Temple's bound with a proved gap for a 15-site piece of the square lattice in the Hubbard model

The sites, with one orbital each, lie on a square grid:

 1   2   3   4   5
 6   7       8   9
10  11  12  13
        14  15

The 19 nearest-neighbour bonds are 1–2–3–4–5, 6–7, 8–9, 10–11–12–13, 14–15, 1–6, 2–7, 4–8, 5–9, 6–10, 7–11, 8–13, 12–14 and 13–15. The Hamiltonian is H = −t Σ hᵢⱼ + U Σ nᵢ↑nᵢ↓, where hᵢⱼ = Σσ (c†ᵢσ cⱼσ + h.c.) hops along a bond. Here t = 1 and U = 4, so energies are in units of t.

With four electrons and total spin 0, this finite lattice model has 4,200 multiplets, with energies E₀ ≤ E₁ ≤ …. We bound E₀ from both sides, using only products of the Hamiltonian with vectors.

Bounds are rounded outwards: lower ones (including Temple's ρ) down, and upper ones (the mean energies) up. Differences and percentages come from the printed numbers.

Temple's inequality says that a state with mean energy m and variance σ² gives E₀ ≥ m − σ²/(ρ − m), provided that m < ρ ≤ E₁. It follows from ⟨(H − E₀)(H − ρ)⟩ ≥ 0. A Ritz value for E₁ is an upper bound, so it can't serve as ρ. But the repulsion is positive, so no level Eⱼ falls as U grows, and at U = 0 all are known. The one-electron levels are ±2.6445, ±2.2983, ±2.0369, ±1.2508, ±0.8290, ±0.4534, ±0.3437 and 0. Listing their occupations from the lowest up, the free singlets begin:

level | occupations | energy
E₀ | 22 | −9.8856
E₁ | 211 | −9.6242
E₂ | 202 | −9.3628
E₃ | 121 | −9.2780
E₄ | 112 | −9.0166
E₅ | 2101 | −8.8381

The free E₁ gives ρ = −9.625, but at U = 4 the best trial state has m = −9.2134406, which is above it. So start from E₄ ≥ −9.017 and raise U in steps, with the start and the steps planned from the numerical low spectrum up to the final U. Eⱼ ≥ x means that at most j levels lie below x, so finding i of them in a window under x leaves at most j − i below the window, there and at all larger U. Residuals verify each value to 10⁻⁴ (0.05 s in all, without the planning).

U | known | eigenvalues found below that | conclusion
0.85 | E₄ ≥ −9.017 | −9.0313 | E₃ ≥ −9.032
1.35 | E₃ ≥ −9.032 | −9.0413 | E₂ ≥ −9.042
2.8 | E₂ ≥ −9.042 | −9.0549 | E₁ ≥ −9.055

So ρ = −9.055 is valid at U = 4, whereas such a chain from E₂ or E₃ is estimated to end near −9.37 or −9.30. The trial states are Lanczos vectors grown from the free ground singlet, which has Σ⟨nᵢ↑nᵢ↓⟩ = 0.01268 + 0.01966 + 0.00169 + 0.02108 + 0.00783 + 0.04577 + 0.05371 + 0.05108 + 0.01140 + 0.01225 + 0.02260 + 0.01295 + 0.03474 + 0.00327 + 0.00569 = 0.31640, and so m ≈ −9.8856 + 4×0.31640. The tridiagonal matrix begins with −8.62, −0.06, 1.38, 4.65, 0.05 on its diagonal and 2.05, 3.29, 6.86, 5.28 beside it. Lehmann's bound is Temple's for the vector of the same Krylov space that makes it highest. Widths are shares of the 0.594 that m gains in all.

Lanczos steps | m ≥ E₀ | σ² | ρ − m | Temple | width | Lehmann | width
0 | −8.619 | 4.20 | −0.436 | no bound | – | no bound | –
1 | −9.0849 | 0.531 | 0.0299 | −26.9 | 2999% | −26.2 | 2881%
2 | −9.141 | 0.278 | 0.086 | −12.4 | 549% | −11.37 | 375%
3 | −9.172 | 0.0968 | 0.117 | −10.00 | 139% | −9.73 | 94%
4 | −9.188 | 0.0815 | 0.133 | −9.81 | 105% | −9.47 | 47%
6 | −9.2052 | 0.0251 | 0.1502 | −9.38 | 29% | −9.274 | 12%
8 | −9.210 | 0.00663 | 0.155 | −9.253 | 7.2% | −9.229 | 3.2%
10 | −9.2119 | 0.00301 | 0.1569 | −9.232 | 3.4% | −9.2185 | 1.1%
12 | −9.2127 | 0.00160 | 0.1577 | −9.223 | 1.7% | −9.2155 | 0.47%
15 | −9.21326 | 0.000424 | 0.15826 | −9.2160 | 0.46% | −9.21407 | 0.14%
20 | −9.213415 | 0.000056 | 0.158415 | −9.21377 | 0.060% | −9.213505 | 0.015%
25 | −9.2134406 | 0.00000674 | 0.1584406 | −9.213484 | 0.0073% | −9.213454 | 0.0023%

Taking E₀ ≈ −9.2134406, after six steps the upper bound is off by 0.0082 and Temple's by 0.17. The inequality allows the admixed states to sit at ρ, 0.158 above E₀, while their typical excitation energy σ²/(m − E₀) is 0.0251/0.0082 ≈ 3.1. The numerical E₁ ≈ −8.926 in place of ρ would narrow Temple's last bracket by a factor of 1.81. Temple's last bound is −9.213484, and Lehmann's best gives −9.213454 ≤ E₀ ≤ −9.2134406. This singlet is nondegenerate, with the next at least 0.1584406 higher.